A one-dimensional cluster A₃B₂ with contact forces

The real line holds three bosons A of mass 2 and two bosons B of mass 1. H = Σpᵢ²/2mᵢ + Σgᵢⱼδ(xᵢ − xⱼ) over ten pairs (ħ = 1), where g(AA) = 0, g(AB) = −1 and g(BB) = 2. Is A₃B₂ stable, and where is the bottom E of its spectrum?

Decimal bounds, including those on the margin of stability, are rounded outwards (lower ones down, upper ones up). Percentages come from the printed bounds.

A pair of reduced mass μ has the cusp exp(−κ|x|), with κ = −μg: κ(AA) = 0 × 1 = 0, κ(AB) = 1 × 2/3 = 2/3 and κ(BB) = −2 × 1/2 = −1. So AB is bound at −½ × 2/3 × 1 = −1/3.

Hall–Post: the internal kinetic energy is the sum of the pairs' relative ones with weights (mᵢ + mⱼ)/8, and each weight divides that pair's energy. Dropping the BB repulsion leaves E ≥ −6 × (1/3)/(3/8) = −16/3 ≥ −5.3334.

Barta: E is at least the least Hψ/ψ of any positive ψ. The product ψ of the ten cusps cancels every δ, and decays in each gap at the rate a = Σκ of the pairs spanning it. With vᵢ = −∂ᵢ ln ψ/mᵢ, the six orderings up to reflection have
ordering | a | v | Hψ/ψ = −Σ½mv² | probability
AAABB | 4/3, 8/3, 4, 1 | −2/3, −2/3, −2/3, 3, 1 | −4/9 − 4/9 − 4/9 − 9/2 − 1/2 = −19/3 | 9/268
AABAB | 4/3, 8/3, 1, 1 | −2/3, −2/3, 5/3, 0, 1 | −4/9 − 4/9 − 25/18 − 1/2 = −25/9 | 9/67
AABBA | 4/3, 8/3, 1, 4/3 | −2/3, −2/3, 5/3, −1/3, 2/3 | −4/9 − 4/9 − 25/18 − 1/18 − 4/9 = −25/9 | 27/268
ABAAB | 4/3, 1, 1, 1 | −2/3, 1/3, 0, 0, 1 | −4/9 − 1/18 − 1/2 = −1 | 24/67
ABABA | 4/3, 1, 1, 4/3 | −2/3, 1/3, 0, −1/3, 2/3 | −4/9 − 1/18 − 1/18 − 4/9 = −1 | 9/67
BAAAB | 1, 1, 1, 1 | −1, 0, 0, 0, 1 | −1/2 − 1/2 = −1 | 16/67
The least value, in AAABB, proves E ≥ −19/3 ≥ −6.3334. The probabilities go as 1/Πa, halved for ABABA and BAAAB with no separate mirror image, and averaging gives E ≤ −107/67 ≤ −1.5970.

The v need not be a gradient. Squaring ∂ᵢ + mᵢvᵢ proves E ≥ −max Σ½mv² whenever the separation speeds of two neighbours, before and after their exchange, add up to at least −2g: 0 for AA, 2 for AB and −4 for BB. The optimum rounds to this, with v reversed and negated in mirror images.
ordering | v | Σ½mv²
AAABB | −0.32, −0.32, −0.32, 1.88, 0 | 2.0744
AABAB | −0.69, −0.69, 0.67, 0.47, 1.15 | 2.0588
AABBA | −0.5, −0.5, 1.35, −0.65, 0.67 | 2.0714
ABAAB | −0.96, −0.4, 0.24, 0.24, 1.38 | 2.069
ABABA | −1.01, −0.15, 0, 0.15, 1.01 | 2.0627
BAAAB | −1.44, 0, 0, 0, 1.44 | 2.0736
In ABAAB, for instance, AB has 0.56 + 1.44 = 2 with BAAAB, BA has 0.64 + 1.36 = 2 with AABAB, AA has 2 × 0 = 0 and AB has 1.14 + 0.86 = 2 with ABABA. Hence E ≥ −2.0744.

For an upper bound, let the rate in a gap depend freely on the two groups that it separates: a = 1.5 for A–A₂B₂, 1.2 for B–A₃B, 2.6 for A₂–AB₂, 1.5 for AB–A₂B and 3.3 for B₂–A₃.
ordering | probability, rounded to sum to 1 | v | Σ½mv² | contacts Σga
AAABB | 0.0788 | −0.75, −0.55, −0.35, 2.1, 1.2 | 3.913 | −3.3 + 2.4 = −0.9
AABAB | 0.1735 | −0.75, −0.55, 1.1, 0.15, 1.2 | 2.213 | −2.6 − 1.5 − 1.2 = −5.3
AABBA | 0.1388 | −0.75, −0.55, 1.1, 0, 0.75 | 2.033 | −2.6 + 3 − 1.5 = −1.1
ABAAB | 0.3007 | −0.75, 0, 0, 0.15, 1.2 | 1.305 | −1.5 − 1.5 − 1.2 = −4.2
ABABA | 0.1203 | −0.75, 0, 0, 0, 0.75 | 1.125 | −1.5 − 1.5 − 1.5 − 1.5 = −6
BAAAB | 0.1879 | −1.2, −0.15, 0, 0.15, 1.2 | 1.485 | −1.2 − 1.2 = −2.4
The unrounded entries give E ≤ −1.7974, and sums of 3, 8 and 24 such functions, with identical particles told apart and then symmetrized, give −1.8211, −1.8607 and −1.8757 (5.7 s).

Against E ≤ −1.8757, relative gaps are 184% for Hall–Post, 238% for Barta and 10% for the unrounded v, whose bound is −2.0688 (10 ms). Dropping the BB repulsion lowers that to −2.889. Uncertified, the optimum's multipliers (and the trial state) give probability 0.221 (0.286) to ABAAB, 0.186 (0.207) to AABAB and 0.148 (0.159) to BAAAB, the trial state's three likeliest orderings, while ⟨δ⟩ is 0.55 (0.60) for AA, 0.73 (0.72) for AB and 0.11 (0.28) for BB.

The same bound on the fragments gives thresholds of at least −1.2510 for B + A₃B, at least −1.2317 for A + A₂B₂, at least −1.0974 for AB + A₂B, at least −0.5359 for A₂ + AB₂ and 0 for B₂ + A₃. So A₃B₂ is stable, by at least 0.6247, or about 33% of |E|.